Bose–Bose mixture on the Shastry–Sutherland lattice at filling 1 + 1

Each site of the infinite Shastry–Sutherland lattice (a square lattice with orthogonal diagonals in every second square) holds any number of bosons a and b, with n = n_a + n_b. A site has 4 square bonds and 1 diagonal bond.
H = −Σ_square K_ij − ½ Σ_diagonal K_ij + Σ u_i, with K_ij = a_i†a_j + ½b_i†b_j + h.c. and u = 4n_a(n_a − 1) + 4n_b(n_b − 1) + 4n_a n_b.
Bound e, the lowest energy per site at mean density ⟨n_a⟩ = 1 and ⟨n_b⟩ = 1.

Bounds and percentage ranges are rounded outwards (lower ends down, upper ends up). Gaps and other percentages come from the printed numbers.

Anderson's bound writes H as a sum of overlapping cluster Hamiltonians h, each at least its lowest level. A chemical potential handles the density: replacing u by v = u − 2.7n_a − 4.4n_b shifts e by −7.1. Each h conserves N = Σ n, so small N can be diagonalized (levels at or near the minimum are rounded down, to certified floors). For the tail of large N, h is bounded by a sum of one-site floors, since K_ij ≤ κ_i + κ_j with κ = n_a + ½n_b, and minimizing over the composition gives u ≥ 3n² − 4n. Of the coefficients of n_a and n_b, the lower is used for n.
A square bond has h = −K₁₂ + (2/9)(v₁ + v₂). On |ab, ab⟩, |a², b²⟩, |ab², a⟩, |a²b, b⟩, |a²b², 0⟩ (symmetrized) it is [−62/45, 0, −1, −2, 0; 0, 0.4, −√2, −½√2, 0; −1, −√2, 0.4, 0, −√2; −2, −½√2, 0, 0.4, −½√2; 0, 0, −√2, −½√2, 178/45]. For N = 0…5 the lowest levels, with their (N_a, N_b), are 0, −1.6 (1, 0), −2.698 (1, 1), −3.149 (1, 2), −3.1601 (2, 2), −2.298 (3, 2). For whole n the floor is (2/3)n² − (112/45)n ≥ n − 67/15 on each end, so h ≥ N − 134/15, which is at least −2.9334 from N = 6 on.
A diagonal bond has 1/2 times the h of a square bond.
So e ≥ 7.1 + 2 × (−3.1601) + 1/2 × (−1.5801) ≥ −0.011.

Trial states bound e from above. The best Gutzwiller product of one-site states that was found has probabilities P(0), P(1), … ≈ 0.014, 0.233, 0.519, 0.208, 0.025, 0.001, <0.001, … with |⟨a⟩| = 0.91 and |⟨b⟩| = 0.78. From its unrounded amplitudes, on-site energy 6.7662 and hopping −5.119 give e ≤ 1.648. Products of clusters of 2 sites, holding 1/4 of the square bonds, give 1.615.

In the table, a cluster's bonds first have equal weights within a class, each with its share of its ends. Then each u, n_a, n_b and bond gets its own weight. The chemical potential is optimized for every entry. Sectors up to the listed N (lower for a row's smaller clusters) are certified one by one, on symmetric states, which hold the lowest level by Perron–Frobenius. An asterisk means that the tail's floor is reached, so a higher N could do better. Gaps from the reweighted bounds to 1.615 are relative to T = 5.12, the size of the hopping energy in the cluster product.
clusters | sites | N ≤ | states in the largest sector | e ≥ (equal) | e ≥ (reweighted) | gap | seconds
bonds | 2, 2 | 18 | 50 | −0.011 | −0.011 | 32% | 1
pairs of adjacent bonds of one class + diagonal bonds | 3, 2 | 10 | 225 | 0.484 | 0.530 | 21% | 0.9
triangles | 3 | 10 | 225 | 0.576 | 0.596 | 20% | 0.9
4-rings + diagonal bonds | 4, 2 | 12 | 952 | 0.720 | 0.724 | 17% | 2
two triangles on one bond | 4 | 12 | 1896 | 0.844* | 0.848 | 15% | 3

For the two triangles on one bond, leaving the weights of n or of u unoptimized gives 0.844 or 0.844. With all weights free, also making equivalent sites agree on every P(n) up to n = 5 adds nothing visible. At the reweighted optimum (0.848) the 4-site cluster has N = 8, and P(n) ≈ 0.010, 0.208, 0.570, 0.196, 0.016, <0.001, … on a site of degree 3, against 0.014, 0.232, 0.522, 0.207, 0.024, 0.001, <0.001, … in the cluster product. Thus 0.848 ≤ e ≤ 1.615, and the Gutzwiller bound is too high by 0.64% to 16% of T.

With the hopping scaled by s, using reweighted 4-rings + diagonal bonds:
s | e ≥ | Gutzwiller e ≤
1/4 | 3.777 | 4.001
1/2 | 3.084 | 3.711
3/4 | 2.014 | 2.842
5/4 | −0.685 | 0.312
3/2 | −2.163 | −1.103
2 | −5.238 | −4.075
As e is concave in s, the true hopping energy at s = 1 is at least (−5.238 − 1.615)/1 = −6.853 and at most (1.615 − 3.084)/0.5 = −2.938.